Relaxation rate of a kinetically constrained three-state chain

In equilibrium the sites of an infinite chain independently hold 0, 1 or 2, with probabilities 1/2, 1/4 and 1/4. Site i is redrawn at rate 1 in the surroundings 0·1, 1·0, 1·1, 2·0, 2·1 and at rate 2 in the surroundings 0·2, 2·2 (the dot is site i), and is frozen otherwise. Bound the generator's gap Δ.

All bounds are rounded outwards (lower ones down, upper ones up). The percentage width comes from the printed bounds.

Minus the generator is H = Σhᵢ, where hᵢ = g(1 − average over site i), and the rate g depends on the context, which is written with a dot for that site. A site with 1 on its right is always mobile, so that string can spread to free any site, and only constants are invariant.

On 2 free sites (in parentheses) between fixed ones, the slowest blocks of H are
1(00,01,10,11,12,20,21,22)0: [[2,0,−1,0,0,−1,0,0], [0,2,0,−1,0,0,−1,0], [−2,0,5,−1,−1,−1,0,0], [0,−2,−2,6,−1,0,−1,0], [0,0,−2,−1,3,0,0,0], [−2,0,−1,0,0,5,−1,−1], [0,−2,0,−1,0,−2,6,−1], [0,0,0,0,0,−2,−1,3]]/4, characteristic polynomial x(2x − 1)(2x − 3)(x − 2)(8x² − 16x + 7)(2x² − 4x + 1), eigenvalues 0, (2 − √2)/2, 1/2, (4 − √2)/4, (4 + √2)/4, …
2(00,01,02,10,11,12,20,21,22)0: [[2,0,0,−1,0,0,−1,0,0], [0,2,0,0,−1,0,0,−1,0], [0,0,4,0,0,−2,0,0,−2], [−2,0,0,5,−1,−1,−1,0,0], [0,−2,0,−2,6,−1,0,−1,0], [0,0,−4,−2,−1,9,0,0,−2], [−2,0,0,−1,0,0,5,−1,−1], [0,−2,0,0,−1,0,−2,6,−1], [0,0,−4,0,0,−2,−2,−1,9]]/4, characteristic polynomial x(x − 2)(2x² − 4x + 1)(4x² − 16x + 13)(8x³ − 32x² + 33x − 8), eigenvalues 0, (2 − √2)/2, 0.352, 1.13, (4 − √3)/2, …

Upper bounds. A test function Σₓe^(ikx)uₓ gives Δ ≤ f/S, its Dirichlet form over its variance, per site. Below, [w] is 1 where the string w occurs and 0 elsewhere. For u = [000] at k = 0, f sums probability × rate × |change|² over one direction of each move that contributes: 00(1→0)1 1/64 × 1/2 × 1; 00(1→0)2 1/64 × 1 × 1; 00(2→0)1 1/64 × 1/2 × 1; 00(2→0)2 1/64 × 1 × 1; 1(1→0)00 1/64 × 1/2 × 1; 1(2→0)00 1/64 × 1/2 × 1; 2(1→0)00 1/64 × 1/2 × 1; 2(2→0)00 1/64 × 1/2 × 1. S is the Fourier sum of the covariances at all distances. The best few distinct bounds from each length of string, with k the best multiple of π/2 or π/3 for each u:
u | mean | covariance at distance 0, 1, … | k | S | f | Δ ≤
[0] | 1/2 | 1/4 | 0 | 1/4 | 7/32 | 7/8
[00] | 1/4 | 3/16, 1/16 | 0 | 5/16 | 5/32 | 1/2
[10] | 1/8 | 7/64, −1/64 | 0 | 5/64 | 1/16 | 4/5
[000] | 1/8 | 7/64, 3/64, 1/64 | 0 | 15/64 | 5/64 | 1/3
[010] | 1/16 | 15/256, −1/256, 1/256 | π | 19/256 | 1/16 | 16/19
Optimizing u on 1, 2, 3, 4, 5 sites (2, 6, 18, 54, 162 parameters, 0.1 s) gives Δ ≤ 7/8, 0.417, 0.246, 0.196, 0.167 at k = 0.

Lower bounds. Let εₘ be the least nonzero level of m consecutive terms with the worst fixed boundary. Terms more than 1 apart commute, so their products are ≥ 0, and ‖h‖ ≤ 2. Squaring the block and adding its translates, as Knabe did, then gives Δ ≥ (mεₘ − 2)/(m − 1), which no length below makes positive. More flexibly, a semidefinite program makes Σᵢⱼhᵢhⱼ/(m − |i − j|) − γΣhᵢ/m + Y⊗1 − 1⊗Y ≥ 0 on the block, where Y acts on the excited states of m − 1 terms, within each class of strings that they connect. Over all translates Y cancels and only distant products are missing, so H² ≥ γH and Δ ≥ γ.
m | largest matrix | εₘ ≥ | that boundary | unknowns in Y | γ | seconds
2 | 9 | 0.2928 | 1…0 | 21 | fails (≈ −0.43) | 0.03
3 | 27 | 0.1234 | 1…0 | 292 | fails (≈ −0.065) | 0.1
4 | 81 | 0.1038 | 1…0 | 3108 | 0.0296 | 8
5 | 243 | 0.0858 | 1…0 | – | not run | 0.2

What mattered at m = 4. Each version of that inequality is limited by a worst block state (uncertified), whose products at distance 0, 1, … add up to about the best γ, in units of its energy. With Y = 0 it has 9, 34, 44, 13% of its energy on successive terms, whereas Y forces equal shares.
version | % of its energy in the leading contexts | products by distance | γ
Y = 0 | 0·2: 47, 0·1: 32, 2·2: 7, 1·0: 5, the rest: 9 | 1.545, −1.923, 0.100, 0.009 | none
no products beyond distance 1 | 0·2: 31, 0·1: 28, 1·0: 13, 2·0: 13, the rest: 15 | 1.364, −1.531 | none
full | 1·0: 35, 2·0: 34, 0·2: 11, 0·1: 10, the rest: 10 | 1.1359, −1.1866, 0.0686, 0.0117 | 0.0296

So 0.0296 ≤ Δ ≤ 0.167, a width of 82% of the upper bound.